A donor at the edge of a square quantum well in a magnetic field

An electron between hard walls at z = 0 and 0.75 has H = ½(p + A)² − 1/r, with r measured from z = 0 on the axis, and A = (−y, x), in effective atomic units. In the continuum, enclose E, the lowest level with L_z = −1, measured from (8/9)π² + 1.

Bounds are rounded outwards (lower ones down, upper ones up), with the costs Δ rounded down, and θ and the lowest K up. Percentages come from the printed bounds, and the one after “at most” is rounded up.

With ρ the distance in the plane, 1/r ≤ 1/ρ, and dropping the diamagnetic term gives the two-dimensional level n = 3/2, E ≥ −2/9 − 2, the last term being B(L_z − 1)/2.

Subband n is sin(nπz/0.75). The next six subbands, 2, 3, 4, 5, 6 and 7, cost 3, 8, 15, 24, 35 and 48 times (8/9)π² more than the lowest, or at least Δ = 26.3, 70.1, 131, 210, 307 and 421. Hydrogen's ground state and the diamagnetic inequality give ⟨1/r⟩ ≤ √(2⟨K⟩) for the whole kinetic energy K. The ratio of that bound to K's excess over the threshold falls as K grows. So in the higher subbands it is greatest at their lowest K, about 36.1, where it's √72.2/26.3 ≤ θ = 0.33. So 0.67Δ is left after the attraction. Let V(ρ) be the elements of 1/r from the lowest subband, with V₁ the diagonal one. Keeping that subband alone, the planar well of depth V₁ bounds E from above. Completing a square with each higher subband's remaining cost gives the deeper well W = V₁ + ΣV²/(0.67Δ), which bounds it from below. The table shows three of the V. Its W sums five, unrounded, and charges the rest of the variance to the sixth Δ.
ρ | 1/ρ | V₁ | V to 2 | V to 3 | V to 4 | variance of 1/r | W | 2.09/ρ − 1.647 + 0.5ρ²
0.03 | 33.3 | 3.20 | 1.5 | 0.80 | 0.58 | 3.6 | 3.34 | 68.0
0.05 | 20.0 | 3.13 | 1.4 | 0.70 | 0.47 | 2.8 | 3.25 | 40.2
0.08 | 12.5 | 3.02 | 1.2 | 0.55 | 0.34 | 2.0 | 3.11 | 24.5
0.1 | 10.0 | 2.93 | 1.1 | 0.46 | 0.27 | 1.6 | 3.01 | 19.3
0.2 | 5.00 | 2.51 | 0.71 | 0.18 | 0.078 | 0.54 | 2.54 | 8.82
0.4 | 2.50 | 1.84 | 0.29 | 0.014 | 0.011 | 0.084 | 1.84 | 3.66
0.6 | 1.67 | 1.41 | 0.13 | −0.0071 | 0.0049 | 0.018 | 1.41 | 2.02
1 | 1.00 | 0.932 | 0.040 | −0.0055 | 0.0021 | 0.0016 | 0.932 | 0.943
2 | 0.500 | 0.490 | 0.0059 | −0.0011 | 4.2e-4 | 3.7e-5 | 0.490 | 1.40
3 | 0.333 | 0.330 | 0.0018 | −3.7e-4 | 1.4e-4 | 3.5e-6 | 0.330 | 3.55
The last column is proved to exceed W, so E ≥ −2 + 1.647 − 2.09²/(2·1.5²) ≥ −1.324. The mean squared separation along z is 0.5625·(1/3 − 0.5/π²) ≈ 0.159, so far out V₁ ≈ 1/ρ − 0.0795/ρ³.

Fine staircases put V₁'s level between −0.848262 and −0.848000, so E ≤ −0.848000. All the V² add up to the variance of 1/r in the lowest subband, so W's sum can stop after a few terms, with the remainder charged to the next Δ:
terms | next Δ | lower | gap/binding | seconds
0 | 26.3 | −0.848765 | 0.090% | 0.4
1 | 70.1 | −0.848755 | 0.089% | 0.4
2 | 131 | −0.848754 | 0.089% | 0.4
3 | 210 | −0.848754 | 0.089% | 0.4
5 | 421 | −0.848754 | 0.089% | 0.4
So one subband misses at most 0.089% of the binding energy, which is taken at the upper bound. The staircases' own error is 35% of the last gap.

The one-subband state has ⟨ρ⟩ ≈ 1.21 and ⟨V₁⟩ ≈ 0.888, and ⟨V²⟩/Δ is 0.0085/26.3 ≈ 3.2e-4 for 2, 2.2e-4/70.1 ≈ 3.1e-6 for 3, 5.6e-5/131 ≈ 4.3e-7 for 4, 1.0e-5/210 ≈ 4.8e-8 for 5 and 4.1e-6/307 ≈ 1.3e-8 for 6 (uncertified).

Scaling the whole geometry, with each E measured from its own subband:
width | θ | lower | upper | gap/binding
0.225 | 0.096 | −0.942462 | −0.942173 | 0.031%
0.45 | 0.2 | −0.905589 | −0.905233 | 0.039%
0.6 | 0.26 | −0.877481 | −0.876989 | 0.056%
0.75 | 0.33 | −0.848754 | −0.848000 | 0.089%
0.9 | 0.4 | −0.82040 | −0.81919 | 0.15%